Dicke model of 5 qubits with a direct dipole coupling

N = 5 qubits with Pauli matrices X, Y, Z couple to an untruncated mode through q = a + a† and y = ΣXᵢ/√N. In units of a's quantum,
H = a†a + 0.25ΣZᵢ + 0.6qy − 0.25y².
Enclose the ground energy E over all spin sectors, and ⟨q²⟩.

Bounds are rounded outwards (lower ones down, upper ones up), and product states' energies are rounded up. Gaps come from the printed numbers.

With |A|² = A†A, a†a = |a − a†|²/4 + q²/4 − 1/2, so the commuting coordinates x = (q, y) have the potential xᵀKx/4, with K = [1, 1.2; 1.2, −1]. The qubits' splitting is Δ = 0.5. If their total spin were an oscillator (Holstein–Primakoff), the squared frequencies would be the eigenvalues of diag(1, 0.5)(K + diag(0, 0.5)), so z² − 0.75z − 0.97 = 0 and z ≈ −0.679, 1.43. A negative root means that ⟨X⟩ = 0 is unstable at large N, so there is no estimate. A product state with ⟨X⟩ = 0.975, and each mode in its best Gaussian state, gives E ≤ −3.18950. Ritz's method on 486 permutation-symmetric states about ⟨X⟩ = 0 gives E ≤ −3.19630, a gain of C ≈ 0.00680.

From below, subtract |A|²/4 for one operator A on each mode and each qubit, as if the ground state were a Gaussian in x.
For a: A = (a − a†) + 0.99q + 1.185y. Its commutator leaves (0.99 − 1)/2 = −0.005.
For a qubit: A = −icY + 1.563(X − y/√5) + (0.139q + 0.191y)/√5. Its own X has the weight 1.563 + (0.191 − 1.563)/5 = 1.2886, so c = 0.5/1.2886 ≈ 0.388018 makes the commutator supply 0.25Z. In the sum over the group, Σ(X − y/√N)² = N − y² and its cross terms cancel, so the group costs 5(c² + 1.563²)/4 ≤ 3.24191.
Let W's rows be the linear forms in x that end each A. What is left of K is
K + diag(0, 1.563²) − WᵀW = [0.000579, 0.000301; 0.000301, 0.002263].
That is positive semidefinite, with the nonzero pivots 5.8e-4, 0.0021, so E ≥ −0.005 − 3.24191 = −3.24691.

With more digits, and with parts of W left out:
restriction | lower bound | gap/C | time
no x in the mode's A (adiabatic) | −3.691 | 73 | 10 ms
W diagonal | −3.713 | 76 | 20 ms
no q in the qubits' A | −3.250 | 7.9 | 20 ms
no y in the mode's A | −3.655 | 67 | 20 ms
no restriction | −3.24398 | 7.0 | 20 ms

Re-optimized squares give H + 0.05q² ≥ −2.91757 and H − 0.05q² ≥ −3.72172. Subtracting E ≤ −3.1963 and dividing shows 5.5746 ≤ ⟨q²⟩ ≤ 10.5084 in the ground state, where a's vacuum has 1.

With one thing changed, and C taken afresh in each row:
change | product state's ⟨X⟩ | its energy | oscillator estimate | E | gap/C
mode–qubit couplings × 0.25 | 0.827 | −1.713 | unstable | [−1.796, −1.765] | 0.60
× 0.5 | 0.902 | −1.969 | unstable | [−2.047, −1.998] | 1.7
× 0.75 | 0.951 | −2.456 | unstable | [−2.523, −2.469] | 4.2
× 1.5 | 0.992 | −5.3773 | unstable | [−5.4127, −5.3800] | 12
× 2 | 0.997 | −8.4976 | unstable | [−8.5212, −8.4988] | 19
each N × 4 | 0.978 | −12.7230 | unstable | [−12.7655, −12.7279] | 7.7
each N × 20 | 0.979 | −63.5717 | unstable | [−63.6119, −63.5766] | 7.2